Contact forces on a line: energy bounds for ABC with masses 3 : 4 : 2

Particles on a continuous line, at zero total momentum, have H = Σpᵢ²/2mᵢ − Σgᵢⱼ δ(xᵢ − xⱼ), with ħ = 1, masses m_A = 3, m_B = 4 and m_C = 2, and couplings g_AC = 2, g_BC = 1 and g_AB = 1, 2 or 5. Bound the bottom E of the spectrum of ABC, and test its stability.

Bounds given as decimals are rounded outwards (lower ones down, upper ones up), and decimal values of ε down. Percentages come from the printed numbers.

Pairs. If the kinetic energy is shared out as Σaᵢⱼpᵢⱼ², with pᵢⱼ conjugate to xᵢ − xⱼ, each attractive pair contributes at least −g²/4a. With μ the reduced mass, the naive a = 1/(4μ) drops the pairs' overall motion, and Hall and Post's a = (mᵢ + mⱼ)/(2μΣm) does not. Their optimized version also mixes spectators' momenta into each pᵢⱼ (particles are numbered alphabetically). Percentages are gaps to the best upper bound, relative to its size.
For g_AB = 1, the attractive pairs AB, AC and BC get a = (7/48, 5/24, 3/16) and E ≥ −12/7 − 24/5 − 4/3 ≥ −7.848 (56%), or a = (49/216, 25/108, 1/4) and E ≥ −54/49 − 108/25 − 1 ≥ −6.423 (27%). With p₁₂ = (p₁ − p₂)/2 + (3/26)p₃, p₁₃ = (p₁ − p₃)/2 + (1/12)p₂ and p₂₃ = (p₂ − p₃)/2 − (1/30)p₁, the shares can be a = (0.17726, 0.34928, 0.18901), rounded down, and E ≥ −5.597 (11%).
For g_AB = 2, the attractive pairs AB, AC and BC get a = (7/48, 5/24, 3/16) and E ≥ −48/7 − 24/5 − 4/3 ≥ −12.991 (59%), or a = (49/216, 25/108, 1/4) and E ≥ −216/49 − 108/25 − 1 ≥ −9.729 (19%). With p₁₂ = (p₁ − p₂)/2 + (1/20)p₃, p₁₃ = (p₁ − p₃)/2 + (1/5)p₂ and p₂₃ = (p₂ − p₃)/2 + (5/32)p₁, the shares can be a = (0.24650, 0.30085, 0.15301), rounded down, and E ≥ −9.015 (10%).
For g_AB = 5, the attractive pairs AB, AC and BC get a = (7/48, 5/24, 3/16) and E ≥ −300/7 − 24/5 − 4/3 ≥ −49.00 (81%), or a = (49/216, 25/108, 1/4) and E ≥ −1350/49 − 108/25 − 1 ≥ −32.88 (22%). With p₁₂ = (p₁ − p₂)/2 − (1/44)p₃, p₁₃ = (p₁ − p₃)/2 + (75/196)p₂ and p₂₃ = (p₂ − p₃)/2 + (38/97)p₁, the shares can be a = (0.2869, 0.2418, 0.1211), rounded down, and E ≥ −27.99 (3.5%).

Orderings. Cut space into the orderings of the particles, and split each contact's g into shares y and y′ for the two orderings that meet there. In one ordering, give the particles numbers u that step up by y from left to right. Completing the squares |∂ᵢΨ + 2mᵢuᵢΨ|², with Σmu shifted to 0, absorbs those shares and leaves the energy ε = −2[Σmu² − (Σmu)²/Σm], so E ≥ min ε. One choice is y = g/2. Another is Barta's, 2mᵢuᵢ = −∂ᵢ ln ψ for ψ = exp(−Σκᵢⱼ|xᵢ − xⱼ|) with κ = μg, and then ε is ψ's local energy. Mirror images are counted together.
For g_AB = 1, κ = 12/7 (AB), 12/5 (AC) and 4/3 (BC).
ordering | ε for y = g/2 | 2mu from ψ | its ε
ABC | −22/9 | −144/35, 8/21, 56/15 | −6.324
ACB | −70/9 | −144/35, 16/15, 64/21 | −64/15
BAC | −6 | −64/21, −24/35, 56/15 | −4.724
Halving is limited by ACB, where u = (0, 1, 3/2) and E ≥ −2[11 − 8²/9] = −70/9 (54%). Barta's choice is limited by ABC, and gives E ≥ −6.324 (25%).
For g_AB = 2, κ = 24/7 (AB), 12/5 (AC) and 4/3 (BC).
ordering | ε for y = g/2 | 2mu from ψ | its ε
ABC | −55/9 | −204/35, 44/21, 56/15 | −9.696
ACB | −70/9 | −204/35, 16/15, 100/21 | −8.781
BAC | −100/9 | −100/21, 36/35, 56/15 | −6.496
Halving is limited by BAC, where u = (0, 1, 2) and E ≥ −2[11 − 7²/9] = −100/9 (36%). Barta's choice is limited by ABC, and gives E ≥ −9.696 (18%).
For g_AB = 5, κ = 60/7 (AB), 12/5 (AC) and 4/3 (BC).
ordering | ε for y = g/2 | 2mu from ψ | its ε
ABC | −262/9 | −384/35, 152/21, 56/15 | −632/21
ACB | −70/9 | −384/35, 16/15, 208/21 | −32.61
BAC | −358/9 | −208/21, 216/35, 56/15 | −464/21
Halving is limited by BAC, where u = (0, 5/2, 7/2) and E ≥ −2[173/4 − (29/2)²/9] = −358/9 (47%). Barta's choice is limited by ACB, and gives E ≥ −32.61 (21%).

Best shares. Maximizing min ε, with y + y′ ≥ g at each contact, is a convex problem, whose solution is rounded here. The last column compares its multipliers with the orderings' probabilities in the best one-term trial state, each rounded so that they add up to 1. For g_AB = 1:
ordering | y | ε | probability
ABC | 0.659, 0.789 | −5.061 | 0.328 / 0.297
ACB | 0.971, 0.211 | −5.062 | 0.310 / 0.333
BAC | 0.341, 1.029 | −5.059 | 0.362 / 0.370
So E ≥ −5.062, and with six decimals in y, E ≥ −5.061 (0.36%, 0.05 s).
For g_AB = 2:
ordering | y | ε | probability
ABC | 1.124, 0.636 | −8.219 | 0.366 / 0.347
ACB | 1.16, 0.364 | −8.224 | 0.270 / 0.264
BAC | 0.876, 0.84 | −8.223 | 0.364 / 0.389
So E ≥ −8.224, and with six decimals in y, E ≥ −8.221 (0.32%, 0.01 s).
For g_AB = 5:
ordering | y | ε | probability
ABC | 2.554, 0.143 | −27.13 | 0.421 / 0.399
ACB | 1.938, 0.857 | −27.15 | 0.180 / 0.163
BAC | 2.446, 0.062 | −27.15 | 0.399 / 0.438
So E ≥ −27.15, and with six decimals in y, E ≥ −27.138 (0.33%, 0.02 s).

Upper bounds. The state exp(−Σ c × gap between neighbours) is continuous if each rate c depends only on the two groups that the gap separates, and an ordering then has weight Π1/c, as does its mirror image.
For g_AB = 1, ψ has c = 144/35 (A|BC), 64/21 (B|AC) and 56/15 (C|AB), and the weighted mean of its unrounded ε gives E ≤ −5.014. Rates (4.1, 3.3, 3.7) give −5.030, and a sum of six such terms gives −5.043 (0.6 s).
For g_AB = 2, ψ has c = 204/35 (A|BC), 100/21 (B|AC) and 56/15 (C|AB), and the weighted mean of its unrounded ε gives E ≤ −8.154. Rates (5.6, 5, 3.8) give −8.178, and a sum of six such terms gives −8.195 (0.6 s).
For g_AB = 5, ψ has c = 384/35 (A|BC), 208/21 (B|AC) and 56/15 (C|AB), and the weighted mean of its unrounded ε gives E ≤ −26.91. Rates (11, 10, 4.1) give −26.959, and a sum of six such terms gives −27.049 (0.8 s).

Result. The same method bounds the fragments, whose energies are the break-up thresholds. For g_AB = 1, −5.061 ≤ E ≤ −5.043. The thresholds obey E(AC) ≥ −12/5, E(AB) ≥ −6/7 and E(BC) ≥ −2/3, so ABC is stable by at least 2.6. For g_AB = 2, −8.221 ≤ E ≤ −8.195. The thresholds obey E(AB) ≥ −24/7, E(AC) ≥ −12/5 and E(BC) ≥ −2/3, so ABC is stable by at least 4.7. For g_AB = 5, −27.138 ≤ E ≤ −27.049. The thresholds obey E(AB) ≥ −150/7, E(AC) ≥ −12/5 and E(BC) ≥ −2/3, so ABC is stable by at least 5.6.